Raising a lower bound with many small moment matrices: one C–O σ bond and two lone pairs of pyruvic acid

Pyruvic acid (C₃H₄O₃, SMILES CC(=O)C(=O)O, with its heavy atoms numbered from the left). Bond lengths in Å: C4–O6 1.32. We keep 6 electrons in 4 localized RHF/6-31G orbitals, and freeze the other 40. Filled in the mean field: 1 = σ(C4–O6), 2 = p(O6), 3 = p(O5). Empty: 4 = σ*(C4–O6).

Let a_p and b_p remove an up and a down electron from orbital p, and E_pq = a_p†a_q + b_p†b_q. Then H = Σ h_pq E_pq + ½ Σ (pq|rs) (E_pq E_rs − δ_qr E_ps) is defined by these rounded integrals, with h_pq = h_qp and (pq|rs) = (qp|rs) = (rs|pq). Any others are set to zero. That can drop small repulsion integrals, apart from their mean field, which we add to h. With that and the rounding, this H is only a model of the active space. Energies are in millihartree.
h11 = −3795, h22 = −3028, h33 = −2381, h44 = −2417, h13 = −34, h14 = 258, h23 = 1, h34 = −102
(11|11) = 845, (11|22) = 640, (11|33) = 302, (11|44) = 720, (22|22) = 716, (22|33) = 249, (22|44) = 559, (33|33) = 736, (33|44) = 352, (44|44) = 685
(12|12) = 62, (13|13) = 5, (14|14) = 178, (24|24) = 26, (34|34) = 31
(11|13) = −14, (11|14) = −85, (11|34) = 62, (22|13) = −21, (22|14) = −147, (22|34) = 47, (33|13) = 9, (33|14) = 48, (33|34) = −87, (44|13) = −3, (44|14) = −23, (44|34) = 49
(12|23) = −4, (12|24) = −25, (13|14) = 26, (14|34) = −9, (23|24) = 4

E₀ is the lowest energy of this finite-basis H for 6 electrons with total spin 0. ⟨H⟩ is linear in the moments γ_pq = ⟨E_pq⟩ and Γ(pq|rs) = ⟨E_pq E_rs⟩ − δ_qr γ_ps, the spin-free one- and two-electron reduced density matrices (RDMs). As H is real, we can take the state to be real, with γ_pq = γ_qp and Γ(pq|rs) = Γ(rs|pq) = Γ(qp|sr). Minimizing ⟨H⟩ over all values of the moments that meet a chosen set of necessary conditions is a semidefinite program, and gives a lower bound (the variational 2-RDM method, or bootstrap).

Our operators are the excitations E_pq, the triplet excitations M_pq = √6 b_p†a_q, the singlet pairs S_pq = b_q a_p + b_p a_q, the triplet pairs T_pq = √6 a_q a_p, the hole pairs S† and T†, and c_p = √2 a_p and c†. The square roots only clear fractions. Averaging a state over all directions of its spin leaves γ and Γ unchanged, so we always do so, for trial states too. Then γ and Γ determine the averages of our operators' products. Normal ordering gives
⟨E_pq†E_rs⟩ = δ_pr γ_qs + Γ(qp|rs)
⟨M_pq†M_rs⟩ = 3δ_pr γ_qs − Γ(qp|rs) − 2Γ(qs|rp)
⟨S_pq†S_rs⟩ = Γ(pr|qs) + Γ(ps|qr)
⟨T_pq†T_rs⟩ = Γ(pr|qs) − Γ(ps|qr)
⟨c_p†c_q⟩ = γ_pq
For holes, replace γ_pq by 2δ_pq − γ_pq, and add 2δ_pq w_rs + 2δ_rs w_pq − δ_ps w_rq − δ_rq w_ps to each Γ(pq|rs), where w = δ − γ.

The N-representability conditions that we impose are:
- Sum rules, two for the number of electrons and one for the total spin: R = Σ γ_pp − 6, R_pq = Σ_r Γ(pq|rr) − 5γ_pq and V_pq = Σ_r Γ(pr|rq) + γ_pq are zero.
- Box bounds: 0 ≤ γ_pp ≤ 2, 0 ≤ Γ(pp|qq) ≤ 4, and any other γ is within ±1 and Γ within ±2.
- ⟨A†A⟩ ≥ 0 for each single operator A above.
- The square O†O has ⟨O†O⟩ ≥ 0 for every real combination O of the operators in a chosen basis, so that their moment matrix ⟨A†B⟩ is positive semidefinite. It has a block for each type of operator, and the constant 1 counts as type E. Complete blocks give the P (S, T), Q (S†, T†) and G (E, M) conditions. With only two holes, Q alone would already be exact.

This H is small enough to diagonalize, so we do that first. To make a trial state, we take the main kets of the exact lowest state, and optimize and round their amplitudes. This trial state, which we don't normalize, gives an upper bound. In its kets, pq creates the singlet pair a_p†b_q† + a_q†b_p†, and pp creates a_p†b_p†.
ψ = 200|11 22 33⟩ − 14|22 33 44⟩ − 3|11 22 44⟩ − 3|11 33 44⟩ − |13 22 44⟩
Its energy is U ≈ −11494.491, and its correlation energy, counted from its first ket, is 13.5. The orbitals hold 1.99, 2.00, 2.00 and 0.01 electrons. By the gap we mean U minus the lower bound, and by a gain or loss a rise or fall of the lower bound. We also solve with complete blocks beforehand, and use that bound and E₀ to judge our progress and decide when to stop.

We start with an empty basis. The bound is then −14601.

Small matrices are cheaper than large ones, so instead of enlarging that basis we now choose small sets of operators of one type, and require each set's own moment matrix to be positive semidefinite. Sets may overlap. A step can start a new set, extend one, or merge two, and its cost is the number of new entries below the diagonal. At each step we look for moves that would rule out the current minimizer, and shortlist them by cheap estimates that use ψ. We try each candidate by solving again, and keep the one that gains most for its cost. Those that we show or work through are picked afterwards: the best of each sort of move, and a random sample of the others. Choices are made before rounding, and ties or very near ties are broken arbitrarily. Gains, losses and computed bounds follow from the rounded gaps, so a very small gain or loss shows as zero. Moments, matrix entries, weights and other diagnostics are each rounded from unrounded values, so they can disagree in the last digits, or show as zero when small. Numbers are computed in floating point unless they are called proved. Proved bounds are rounded outwards, and the windows between them come from the printed numbers, as do percentages. By the minimizer we mean the optimal moments, taken near their analytic centre if they aren't unique.

Steps 1 to 5, showing only what we keep:
step | gap | choice | cost | gain
1 | 3107 | start {M33, M34} | 1 | 701
2 | 2406 | start {M21, M24} | 1 | 391
3 | 2015 | start {M14, M41} | 1 | 344
4 | 1671 | start {S11, S14} | 1 | 267
5 | 1404 | start {T12†, T24†} | 1 | 178

Step 6. The gap is 1226. We try 24 candidates, and show 5.
The off-diagonal moments that lower the minimizer's energy most, relative to ψ, are Γ(11|34) = −2 (0.00 in ψ; coefficient 124 in ⟨H⟩, counting every term with this moment), Γ(14|33) = −2 (0.00 in ψ; coefficient 96 in ⟨H⟩) and Γ(12|12) = −2 (0.00 in ψ; coefficient 62 in ⟨H⟩).
The minimizer has Γ(14|33) = −2 (0.00 in ψ; coefficient 96 in ⟨H⟩), Γ(13|34) = −2 (0.00 in ψ; coefficient 0 in ⟨H⟩), γ33 = 1.99, Γ(11|33) = 3.96, Γ(13|31) = −1.97, Γ(33|44) = 0.03 and Γ(34|43) = −0.01. For O = M13 − 0.6 M43,
⟨O†O⟩ = [3γ33 − 2Γ(11|33) − Γ(13|31)] + 0.36[3γ33 − 2Γ(33|44) − Γ(34|43)] + 1.2[Γ(13|34) + 2Γ(14|33)] = 0.02 + 2.13 − 7.20 = −5.05, against 2.2 in ψ.
candidate | a violated O | ⟨O†O⟩ | in ψ | cost | gain
add M31 to {M33, M34} | M31 − M33 | −17 | <0.1 | 2 | 269
add M33 to {M14, M41} | M14 − M33 | −12 | <0.1 | 2 | 159
start {M13, M14} | M13 − M14 | −15 | 0.1 | 1 | 99
start {M13, M43} | M13 − 0.6 M43 | −5.1 | 2.2 | 1 | 240
start {M31, M33} | M31 − M33 | −17 | <0.1 | 1 | 109
We start {M13, M43}.

Step 7. The gap is 986. We try 23 candidates, and show 8.
The minimizer has Γ(13|33) = −2 (0.00 in ψ; coefficient 18 in ⟨H⟩), γ13 = 0.80 (0.00 in ψ; coefficient −68 in ⟨H⟩), γ11 = 1.97, γ33 = 2, Γ(11|33) = 3.93, Γ(13|31) = −1.97 and Γ(33|33) = 2. For O = M31 − M33,
⟨O†O⟩ = [3γ11 − 2Γ(11|33) − Γ(13|31)] + [3γ33 − 3Γ(33|33)] − 2[3γ13 − 3Γ(13|33)] = 0.02 + 0.00 − 16.80 = −16.78, against less than 0.1 in ψ.
candidate | a violated O | ⟨O†O⟩ | in ψ | cost | gain
add M12 to {M21, M24} | M12 − M21 | −12 | <0.1 | 2 | 223
add M13 to {M14, M41} | M13 − M14 | −15 | 0.1 | 2 | 186
start {E12, E21} | E12 + E21 | −4.0 | 0.01 | 1 | 123
start {E14, E31} | E14 + E31 | −4.0 | 0.01 | 1 | 103
start {M11, M34} | M11 − M34 | −12 | <0.1 | 1 | 143
start {M31, M33} | M31 − M33 | −17 | <0.1 | 1 | 110
start {S13, S14} | S14 + 0.8 S13 | −5.1 | 1.3 | 1 | 104
start {S13†, S14†} | S13† + S14† | −9.0 | <0.01 | 1 | 137
We start {M11, M34}.

The dual solution is a certificate: it writes ⟨H⟩ as the bound plus nonnegative terms, such as weighted squares. A term's slack is its value in ψ, so the slacks add up to the gap and show where the bound, or ψ, falls short. In a tight certificate, an operator's square can therefore have a large weight only if the operator nearly annihilates ψ. A certificate's split into squares isn't unique, so squares that we quote in different places can come from different splits.

Step 8. The gap is 843. We try 22 candidates, and show 5.
Slack in each block or other part of the certificate, leaving out any that rounds to zero: box bounds 808, M 26, S 9.
Terms with most slack, taking at most one from each block: 62(2 + Γ(12|12)) has 124; 52(2 + Γ(13|14)) has 104.
The minimizer has Γ(12|12) = −2 (0.00 in ψ; coefficient 62 in ⟨H⟩), γ11 = 1.97, γ22 = 2.00, Γ(11|11) = 1.96 and Γ(22|22) = 2.00. For O = S11† + S22†,
⟨O†O⟩ = [4 − 4γ11 + 2Γ(11|11)] + [4 − 4γ22 + 2Γ(22|22)] + 4Γ(12|12) = 0.04 + 0.00 − 8.00 = −7.96, against 0.03 in ψ.
candidate | a violated O | ⟨O†O⟩ | in ψ | cost | gain
add M12 to {M21, M24} | M12 − M21 | −12 | <0.1 | 2 | 223
start {E12, E21} | E12 + E21 | −4.0 | 0.01 | 1 | 123
start {M21, M32} | M21 + M32 | −12 | <0.1 | 1 | 16
start {M31, M33} | M31 − M33 | −17 | <0.1 | 1 | 110
start {S11†, S22†} | S11† + S22† | −8.0 | 0.03 | 1 | 124
We start {S11†, S22†}.

Step 9. The gap is 719. We try 22 candidates, and show 5.
Off the diagonal, the energy is lowered most by Γ(14|22) = 1.75 (0.00 in ψ; coefficient −294 in ⟨H⟩), Γ(11|34) = −2 (0.00 in ψ; coefficient 124 in ⟨H⟩), Γ(13|14) = −2 (0.00 in ψ; coefficient 52 in ⟨H⟩) and Γ(12|42) = 2 (0.00 in ψ; coefficient −50 in ⟨H⟩).
candidate | a violated O | ⟨O†O⟩ | in ψ | cost | gain
add S34 to {S11, S14} | S14 − S34 | −6.3 | 0.01 | 2 | 125
start {E21, E42} | E21 − 0.6 E42 | −1.7 | 0.72 | 1 | 89
start {M14, M31} | M14 − M31 | −12 | <0.1 | 1 | 103
start {S11†, S34†} | S11† + S34† | −7.9 | 0.02 | 1 | 104
start {S13†, S33†} | S13† + S33† | −11 | <0.1 | 1 | 110
We start {S13†, S33†}.

Step 10. The gap is 609. We try 24 candidates, and show 4.
Terms with most slack: 52(2 + Γ(13|14)) has 104; 50(2 − Γ(12|42)) has 100; 36(2 − Γ(13|22)) has 72.
candidate | a violated O | ⟨O†O⟩ | in ψ | cost | gain
add M42 to {M21, M24} | M21 + 0.6 M42 | −5.1 | 2.1 | 2 | 134
start {S11†, S34†} | S11† + S34† | −7.9 | 0.02 | 1 | 104
start {S14†, S22†} | S14† − S22† | −8.0 | <0.01 | 1 | 99
start {S33†, S44†} | S33† + 0.6 S44† | −3.4 | 1.4 | 1 | 61
We start {S11†, S34†}.

Step 11. The gap is 505. We try 25 candidates, and show 6.
candidate | a violated O | ⟨O†O⟩ | in ψ | cost | gain
add M42 to {M21, M24} | M21 + 0.6 M42 | −5.1 | 2.1 | 2 | 134
add S44† to {S13†, S33†} | S13† − 0.6 S44† | −3.4 | 1.4 | 2 | 96
start {E24, E42} | E24 + 0.6 E42 | −1.7 | 0.68 | 1 | 47
start {M12, M24} | M12 + M24 | −12 | <0.1 | 1 | 99
start {M34, M43} | M34 − 0.6 M43 | −5.1 | 2.0 | 1 | 58
start {S14†, S22†} | S14† − S22† | −8.0 | <0.01 | 1 | 99
We start {S14†, S22†}.

Step 12. The gap is 406. We try 22 candidates, and show 5.
Terms with most slack: 36(2 − Γ(13|22)) has 72; 31(2 + Γ(34|34)) has 61; 26(2 + Γ(24|24)) has 51.
The minimizer has Γ(34|34) = −2 (−0.03 in ψ; coefficient 31 in ⟨H⟩), γ33 = 2.00, γ44 = 0.04, Γ(33|33) = 2.00 and Γ(44|44) = 0.03. For O = S33† + 0.6 S44†,
⟨O†O⟩ = [4 − 4γ33 + 2Γ(33|33)] + 0.36[4 − 4γ44 + 2Γ(44|44)] + 2.4Γ(34|34) = 0.00 + 1.40 − 4.80 = −3.40, against 1.4 in ψ.
candidate | a violated O | ⟨O†O⟩ | in ψ | cost | gain
merge {S11†, S22†} and {S11†, S34†} | S22† + S34† | −8.0 | <0.01 | 1 | 16
add S44† to {S13†, S33†} | S13† − 0.6 S44† | −3.4 | 1.4 | 2 | 97
start {M11, M31} | M11 + M31 | −12 | <0.1 | 1 | 8
start {M21, M32} | M21 + M32 | −12 | <0.1 | 1 | 16
start {S33†, S44†} | S33† + 0.6 S44† | −3.4 | 1.4 | 1 | 62
We start {S33†, S44†}.

Step 13. The gap is 344. We try 22 candidates, and show 7.
The minimizer has Γ(24|24) = −2 (−0.03 in ψ; coefficient 26 in ⟨H⟩), γ22 = 1.99, γ44 = 0.04, Γ(22|22) = 1.99 and Γ(44|44) = 0.03. For O = S22† + 0.6 S44†,
⟨O†O⟩ = [4 − 4γ22 + 2Γ(22|22)] + 0.36[4 − 4γ44 + 2Γ(44|44)] + 2.4Γ(24|24) = 0.02 + 1.40 − 4.80 = −3.38, against 1.4 in ψ.
candidate | a violated O | ⟨O†O⟩ | in ψ | cost | gain
merge {S13†, S33†} and {S33†, S44†} | S13† − 0.6 S44† | −3.4 | 1.4 | 1 | 35
add M32 to {M21, M24} | M21 + M32 | −12 | <0.1 | 2 | 32
start {E24, E32} | E24 + E32 | −4.0 | <0.01 | 1 | 16
start {M13, M31} | M13 − M31 | −12 | <0.1 | 1 | 10
start {M24, M42} | M24 − 0.6 M42 | −5.1 | 2.0 | 1 | 47
start {S22†, S34†} | S22† + S34† | −8.0 | <0.01 | 1 | 16
start {S22†, S44†} | S22† + 0.6 S44† | −3.4 | 1.4 | 1 | 47
We start {S22†, S44†}.

Step 14. The gap is 296.8. We try 23 candidates, and show 8.
Slack by part: box bounds 257, M 26, S 11, S† 3.
Terms with most slack: 36(2 − Γ(13|22)) has 72; 38(1 − γ13) has 38.
The minimizer has Γ(12|23) = −2 (0.00 in ψ; coefficient −8 in ⟨H⟩), γ22 = 1.98, Γ(12|21) = −1.95 and Γ(23|32) = −1.98. For O = E12 + E32,
⟨O†O⟩ = [γ22 + Γ(12|21)] + [γ22 + Γ(23|32)] + 2Γ(12|23) = 0.03 + 0.00 − 4.00 = −3.97, against 0.01 in ψ.
candidate | a violated O | ⟨O†O⟩ | in ψ | cost | gain
merge {S11†, S22†} and {S11†, S34†} | S22† + S34† | −8.0 | <0.01 | 1 | 16.0
merge {S13†, S33†} and {S33†, S44†} | S13† − 0.6 S44† | −3.4 | 1.4 | 1 | 35.7
add M32 to {M21, M24} | M21 + M32 | −12 | <0.1 | 2 | 31.9
start {E12, E32} | E12 + E32 | −4.0 | 0.01 | 1 | 27.9
start {E22, E31} | E31 − 0.4 E22 | −1.0 | 0.64 | 1 | 66.7
start {M11, M31} | M11 + M31 | −12 | <0.1 | 1 | 8.0
start {M12, M23} | M12 + M23 | −12 | <0.1 | 1 | 15.8
start {M21, M32} | M21 + M32 | −12 | <0.1 | 1 | 16.0
We start {E22, E31}.

Step 15. The gap is 230.1. We try 22 candidates, and show 7.
The minimizer has Γ(14|34) = 2 (0.01 in ψ; coefficient −18 in ⟨H⟩), γ11 = 1.97, γ33 = 1.99, γ44 = 0.06, Γ(11|33) = 3.92, Γ(13|31) = −1.95 and Γ(44|44) = 0.06. For O = S13† − 0.6 S44†,
⟨O†O⟩ = [2 − γ11 − γ33 + Γ(11|33) + Γ(13|31)] + 0.36[4 − 4γ44 + 2Γ(44|44)] − 2.4Γ(14|34) = 0.01 + 1.40 − 4.80 = −3.39, against 1.4 in ψ.
candidate | a violated O | ⟨O†O⟩ | in ψ | cost | gain
merge {S13†, S33†} and {S33†, S44†} | S13† − 0.6 S44† | −3.4 | 1.4 | 1 | 34.0
add M32 to {M21, M24} | M21 + M32 | −12 | <0.1 | 2 | 31.8
start {E21, E32} | E21 − E32 | −4.0 | <0.01 | 1 | 15.9
start {M21, M23} | M21 − M23 | −8.9 | <0.01 | 1 | 50.6
start {M22, M31} | M22 − M31 | −7.5 | <0.01 | 1 | 33.8
start {S13†, S34†} | S13† + S34† | −4.5 | <0.01 | 1 | 20.1
start {S22†, S34†} | S22† + S34† | −8.0 | <0.01 | 1 | 16.0
We start {M21, M23}.

Step 16. The gap is 179.5. We try 23 candidates, and show 5.
Terms with most slack: 18(2 − Γ(14|34)) has 36; the square of M13 − 0.11 M43 with weight 195 has 21; 9.0(2 + Γ(13|34)) has 18.
candidate | a violated O | ⟨O†O⟩ | in ψ | cost | gain
merge {S13†, S33†} and {S33†, S44†} | S13† − 0.6 S44† | −3.4 | 1.4 | 1 | 33.1
start {M34, M41} | M34 + 0.6 M41 | −5.1 | 2.1 | 1 | 32.4
start {S13†, S22†} | S13† − S22† | −7.9 | <0.01 | 1 | 15.9
start {S13†, S44†} | S13† − 0.6 S44† | −3.4 | 1.4 | 1 | 33.1
start {S22†, S34†} | S22† + S34† | −8.0 | <0.01 | 1 | 16.0
We merge {S13†, S33†} and {S33†, S44†}.

Step 17. The gap is 146.4. We try 22 candidates, and show 7.
candidate | a violated O | ⟨O†O⟩ | in ψ | cost | gain
merge {S11†, S22†} and {S11†, S34†} | S22† + S34† | −8.0 | <0.01 | 1 | 16.0
start {E13, E31} | E13 + E31 | −3.9 | 0.01 | 1 | 9.7
start {E23, E24} | E23 + E24 | −3.6 | <0.01 | 1 | 12.3
start {E31, E34} | E31 + E34 | −2.1 | <0.01 | 1 | 19.2
start {M14, M33} | M14 − M33 | −6.5 | 0.03 | 1 | 19.3
start {S13†, S22†} | S13† − S22† | −7.9 | <0.01 | 1 | 15.8
start {S13†, S34†} | S13† + S34† | −4.4 | <0.01 | 1 | 19.7
We start {S13†, S34†}.

Step 18. The gap is 126.7. We try 22 candidates, and show 5.
Slack by part: box bounds 74, E 12, M 25, S 12, S† 4.
The minimizer has Γ(23|24) = −2 (0.00 in ψ; coefficient 8 in ⟨H⟩), γ22 = 1.99, γ33 = 1.98, γ44 = 0.07, Γ(22|22) = 1.99, Γ(33|44) = 0.11 and Γ(34|43) = −0.05. For O = S22† + S34†,
⟨O†O⟩ = [4 − 4γ22 + 2Γ(22|22)] + [2 − γ33 − γ44 + Γ(33|44) + Γ(34|43)] + 4Γ(23|24) = 0.02 + 0.01 − 8.00 = −7.97, against less than 0.01 in ψ.
candidate | a violated O | ⟨O†O⟩ | in ψ | cost | gain
merge {S11†, S22†} and {S11†, S34†} | S22† + S34† | −8.0 | <0.01 | 1 | 16.0
start {M11, M13} | M11 + M13 | −11 | <0.1 | 1 | 3.6
start {M12, M23} | M12 + M23 | −12 | <0.1 | 1 | 15.8
start {M21, M32} | M21 + M32 | −12 | <0.1 | 1 | 15.9
start {S22†, S34†} | S22† + S34† | −8.0 | <0.01 | 1 | 16.0
We merge {S11†, S22†} and {S11†, S34†}.

Step 19. The gap is 110.7. We try 23 candidates, and show 8.
Terms with most slack: the square of M13 − 0.1 M43 with weight 200 has 19; 8.0(2 − Γ(12|32)) has 16; the square of S14 − 0.1 S11 with weight 319 has 12.
The minimizer has γ14 = −0.19 (0.00 in ψ; coefficient 516 in ⟨H⟩), Γ(11|14) = 0.19 (0.00 in ψ; coefficient −170 in ⟨H⟩), γ11 = 1.96, γ44 = 0.07, Γ(11|11) = 1.94, Γ(11|44) = 0.07 and Γ(14|41) = −0.04. For O = S11† − S14†,
⟨O†O⟩ = [4 − 4γ11 + 2Γ(11|11)] + [2 − γ11 − γ44 + Γ(11|44) + Γ(14|41)] − 2[2Γ(11|14) − 2γ14] = 0.04 + 0.00 − 1.52 = −1.48, against 0.02 in ψ.
candidate | a violated O | ⟨O†O⟩ | in ψ | cost | gain
add S13† to {S14†, S22†} | S13† − S22† | −7.9 | <0.01 | 2 | 30.1
start {E23, E24} | E23 + E24 | −3.6 | <0.01 | 1 | 12.4
start {M12, M23} | M12 + M23 | −12 | <0.1 | 1 | 15.9
start {M13, M31} | M13 − M31 | −12 | <0.1 | 1 | 10.0
start {M31, M44} | M31 − M44 | −11 | <0.1 | 1 | 7.7
start {S11†, S14†} | S11† − S14† | −1.5 | 0.02 | 1 | 34.5
start {S13†, S14†} | S13† + S14† | −2.4 | <0.01 | 1 | 14.1
start {T23†, T24†} | T23† − T24† | −7.0 | 0 | 1 | 13.6
We start {S11†, S14†}.

Steps 20 to 30, showing only what we keep:
step | gap | choice | cost | gain
20 | 76.2 | start {E12, E23} | 1 | 15.9
21 | 60.3 | start {S13†, S14†} | 1 | 14.2
22 | 46.1 | start {S11†, S33†} | 1 | 10.0
23 | 36.1 | start {M13, M44} | 1 | 7.6
24 | 28.46 | merge {M21, M24} and {M21, M23} | 1 | 6.28
25 | 22.18 | start {S11†, S44†} | 1 | 10.40
26 | 11.78 | start {c2†, c3†} | 1 | 2.00
27 | 9.78 | merge {M13, M43} and {M13, M44} | 1 | 1.86
28 | 7.92 | merge {S22†, S44†} and {S11†, S44†} | 1 | 0.45
29 | 7.47 | start {S33†, S34†} | 1 | 0.34
30 | 7.13 | merge {S11†, S22†, S34†} and {S11†, S22†, S44†} | 1 | 0.32

We stop here to keep the program small. We end with 18 sets and 29 entries, for which the bound is −11501.30 and the gap is 6.81:
set | loss if removed
E22, E31 | 113.4
E12, E23 | 15.97
M33, M34 | 0.00
M14, M41 | 0.00
M11, M34 | 14.57
M21, M23, M24 | 656
M13, M43, M44 | 7.83
S11, S14 | 0.00
S14†, S22† | 100.0
S13†, S33†, S44† | 205.5
S13†, S34† | 46.5
S11†, S14† | 38.9
S13†, S14† | 15.38
S11†, S33† | 9.97
S33†, S34† | 0.37
S11†, S22†, S34†, S44† | 302
T12†, T24† | 312
c2†, c3† | 1.99
Merging all the sets of each type would take 85 entries and leave a gap of 0.076.

Completing every block, which gives all of P, Q and G, would leave a gap of 0.076. Adding the T1 and T2 conditions as well, ⟨O†O + OO†⟩ ≥ 0 for every cubic O, would leave 0.076.

For a proof in whole numbers, we take the conditions that we chose, and leave out operators or split blocks wherever that loses little. We then search for whole numbers near their sum-of-squares certificate for 20⟨H⟩, by lattice reduction and simulated annealing, having found nothing good enough for 4⟨H⟩ or 10⟨H⟩. Each Gram matrix Z below is given by its lower triangle. It is positive semidefinite, since in Gaussian elimination every pivot is positive, and so Σ Z_AB ⟨A†B⟩ ≥ 0.

E31: 13316
E22: −599 27
Pivots: 13316, 0.05

E23: 351
E12: −80 23
Pivots: 351, 4.8

M11: 282
M34: −120 54
Pivots: 282, 2.9

M21: 1119
M24: 993 1025
M23: −126 −20 121
Pivots: 1119, 144, 48

M44: 62
M13: −13 11
Pivots: 62, 8.3

S14†: 2219
S22†: −250 99
Pivots: 2219, 71

S13†: 4382
S33†: 230 3676
S44†: −90 155 9
Pivots: 4382, 3664, 0.19

S13†: 1240
S34†: 710 452
Pivots: 1240, 45

S14†: 9054
S11†: −620 48
Pivots: 9054, 5.5

S14†: 2088
S13†: 220 142
Pivots: 2088, 119

S33†: 102
S11†: 25 10
Pivots: 102, 3.9

S33†: 1427
S34†: −1350 1330
Pivots: 1427, 53

S11†: 12402
S22†: 310 4378
S34†: 260 40 221
S44†: 890 130 10 67
Pivots: 12402, 4370, 215, 0.06

T24†: 7318
T12†: 1204 1430
Pivots: 7318, 1232

c2†: 159
c3†: −20 66
Pivots: 159, 63

Single squares, with |O|² = O†O: 4864|S24†|² + 4911|S23†|² + 17399|S12†|²
Sum rules: 1477 R − 1897 R11 − 146 R13 + 500 R14 − 1894 R22 + 2205 R33 + 1800 R34 + 2936 R44 − 13727 V11 − 414 V13 − 1420 V14 + 73 V22 − 5255 V33 + 120 V34 + 3926 V44
Subtract the averages of all these from 20⟨H⟩. For example, these coefficients of 20⟨H⟩ split as follows:
Γ(12|21): 1240 = 23 (E) − 1119 (M) + 17399 (single squares) − 1430 (T†) − 13654 (sum rules) + 21 (remainder)
Γ(13|31): 100 = 13316 (E) − 11 (M) + 5764 (S†) − 18982 (sum rules) + 13 (remainder)
Γ(14|14): 3560 = 3560 (S†)
Γ(14|34): −360 = −360 (S†)
Γ(14|41): 3560 = 13361 (S†) − 9801 (sum rules)
Γ(24|24): 520 = 520 (S†)
Γ(24|42): 520 = −1025 (M) + 4864 (single squares) − 7318 (T†) + 3999 (sum rules)
Γ(34|34): 620 = 620 (S†)
Γ(34|43): 620 = −54 (M) + 2003 (S†) − 1329 (sum rules)
The remainder is −229552 − 2γ14 − 145γ22 − 10Γ(11|33) + 21Γ(12|21) + 2Γ(12|23) − 2Γ(12|24) + 13Γ(13|31) + 2Γ(14|43) + 6Γ(22|44) + 41Γ(23|32) + 4Γ(33|44) + 22Γ(44|44), which by the box bounds is at least −230046.
So E₀ ≥ −230046/20. The computed bound was −11501.30, so this shorter proof gives up 1.00.

With the trial state, we have proved −11502.30 ≤ E₀ ≤ −11494.49, a window of 7.81, or 58% of ψ's correlation energy. Our earlier diagonalization gave E₀ ≈ −11494.57, so the lower bound is off by 7.73 and the upper by 0.08.